Replacing the long-range repulsion in a C₁₂H₁₂ hydrocarbon with one square by a short-range lower bound

The molecule is C₁₂H₁₂, with the SMILES C=CC(C=C)=C1C(=C)C(=C)C1=C. Its 12 carbons, numbered in that order, have one π orbital each, and the 12 bonds are 1–2–3–4–5, 6–7–8, 9–10, 11–12, 3–6, 6–11, 7–9 and 9–11. The Hamiltonian is H = −t Σ hᵢⱼ + U Σ nᵢ↑nᵢ↓ + Σ Vᵢⱼ(nᵢ − 1)(nⱼ − 1), where hᵢⱼ = Σσ (c†ᵢσ cⱼσ + h.c.) hops along a bond. Here t = 2.4 eV and U = 8 eV. The geometry is idealized as flat, with bonds of 1.4 Å, regular rings, radial bonds from the rings and 120° angles in the chains; 1–2–3–6, 6–3–4–5 and 2–3–6–7 are trans. The last sum has each pair of atoms once. At r Å apart, Vᵢⱼ is the screened form U/(2√(1 + 0.6117r²)) rounded to 0.01 eV, which at the shortest distances gives 2.70 eV at 1.40 Å, 2.17 eV at 1.98 Å and 1.87 eV at 2.42 Å.

E₀ is the lowest energy of this finite Pariser–Parr–Pople model with 12 π electrons. How much of the repulsion can a short-range model keep, while staying below it as an operator?

Bounds are rounded outwards (lower ones down, upper ones up), and the uniform repulsion W is rounded down. Errors come from the printed numbers.

Up to one-body terms the repulsion is ½Σᵢⱼ Vᵢⱼnᵢnⱼ, with Vᵢᵢ = U. Some of its rows are:
atom 1: 8.00, 2.70, 1.87, 1.66, 1.87, 1.31, 0.99, 0.87, 0.89, 0.72, 1.09, 1.06
atom 2: 2.70, 8.00, 2.70, 1.87, 1.66, 1.87, 1.28, 1.04, 1.15, 0.89, 1.53, 1.44
atom 3: 1.87, 2.70, 8.00, 2.70, 1.87, 2.70, 1.77, 1.42, 1.42, 1.03, 1.77, 1.42
atom 6: 1.31, 1.87, 2.70, 1.87, 1.31, 8.00, 2.70, 1.77, 2.17, 1.42, 2.70, 1.77
atom 7: 0.99, 1.28, 1.77, 1.53, 1.09, 2.70, 8.00, 2.70, 2.70, 1.77, 2.17, 1.42
atom 8: 0.87, 1.04, 1.42, 1.44, 1.06, 1.77, 2.70, 8.00, 1.77, 1.42, 1.42, 1.03

Put xᵢ = nᵢ − 1, so that Σxᵢ = 0; all eigenvalues below are on such neutral vectors. If V − W is positive semidefinite on them, dropping ½x·(V − W)x can only lower the energy. This is Onsager's argument, and it leaves the repulsion W and a one-body potential. The simpler model's ground state, tried in the full H, also gives an upper bound. A uniform on-site W can be as large as V's least eigenvalue, 4.543 eV, whose charge pattern is (0.04, −0.14, 0.35, −0.14, 0.04, −0.49, 0.43, −0.14, −0.41, 0.15, 0.43, −0.14). With W = 4.54 eV, the dropped term's mean in H's numerical ground state is spread over V's eigenvectors as follows.

eigenvalue v | ⟨x²⟩ along it | ½(v − 4.54)⟨x²⟩
4.543 | 0.5553 | 0.001
4.746 | 0.5158 | 0.053
4.998 | 0.4982 | 0.114
5.078 | 0.5077 | 0.137
5.126 | 0.4499 | 0.132
5.784 | 0.4246 | 0.264
6.413 | 0.2139 | 0.200
6.911 | 0.0782 | 0.093
7.309 | 0.1923 | 0.266
8.073 | 0.0993 | 0.175
11.123 | 0.0551 | 0.181

A small semidefinite program then chooses, for each of three ranges, a W that is positive semidefinite on neutral vectors and makes that mean nearly least, and V − W ⪰ 0 is checked exactly after rounding. The table has one entry of each symmetry class where some W isn't 0.

atom or pair | V | W on-site | W up to one bond | W up to two bonds
1 | 8.00 | 5.20 | 6.01 | 6.05
2 | 8.00 | 4.89 | 5.85 | 6.13
3 | 8.00 | 4.29 | 5.53 | 6.18
6 | 8.00 | 4.89 | 5.07 | 6.16
7 | 8.00 | 3.90 | 5.49 | 5.85
8 | 8.00 | 5.95 | 6.28 | 6.14
9 | 8.00 | 4.55 | 5.41 | 5.84
10 | 8.00 | 5.28 | 5.98 | 6.16
1–2 | 2.70 | 0 | 0.88 | 0.94
2–3 | 2.70 | 0 | 0.52 | 1.02
3–6 | 2.70 | 0 | 0.43 | 0.95
6–7 | 2.70 | 0 | 0.29 | 0.85
7–8 | 2.70 | 0 | 0.82 | 0.76
7–9 | 2.70 | 0 | 0.38 | 0.78
9–10 | 2.70 | 0 | 0.57 | 0.78
1–3 | 1.87 | 0 | 0 | 0.42
2–4 | 1.87 | 0 | 0 | 0.21
2–6 | 1.87 | 0 | 0 | 0.29
3–7 | 1.77 | 0 | 0 | 0.11
6–8 | 1.77 | 0 | 0 | 0.17
6–9 | 2.17 | 0 | 0 | 0.43
7–10 | 1.77 | 0 | 0 | 0.15
7–11 | 2.17 | 0 | 0 | 0.39
8–9 | 1.77 | 0 | 0 | 0.09

Each interacting model's energy is certified by Barta's inequality in Lieb's cone of spin-reflection-positive states, in about 4.5 s. The best determinant found, which breaks spin symmetry with |n↑ − n↓| up to 0.66, gives −19.651 eV, which is 2.476 eV above the last row's upper bound. Errors are measured from that bound, as shares of this correlation energy.

W | largest eigenvalue of V − W | dropped term's mean in H's state | Σ⟨nᵢ↑nᵢ↓⟩ in the simpler model | E₀ ≥ | E₀ ≤ | lower bound's error
none (Hartree) | 11.12 | 9.767 | 3.00 | −35.182 | −18.639 | 527%
uniform on-site | 6.58 | 1.616 | 1.99 | −23.884 | −21.969 | 71%
on-site | 6.32 | 1.085 | 1.91 | −23.297 | −22.031 | 47%
up to one bond | 4.32 | 0.531 | 1.86 | −22.681 | −22.102 | 22%
up to two bonds | 3.45 | 0.290 | 1.83 | −22.427 | −22.117 | 12%
all of V | 0.00 | 0.000 | 1.80 | −22.128 | −22.127 | –

Cutting V off in the fluctuations x, while keeping the one-body potential, isn't safe. Taking U alone or U and the bonds' Vᵢⱼ as W leaves least eigenvalues of −3.46 and −3.82 eV in V − W, and gives energies of about −18.119 and −21.991 eV, both above E₀.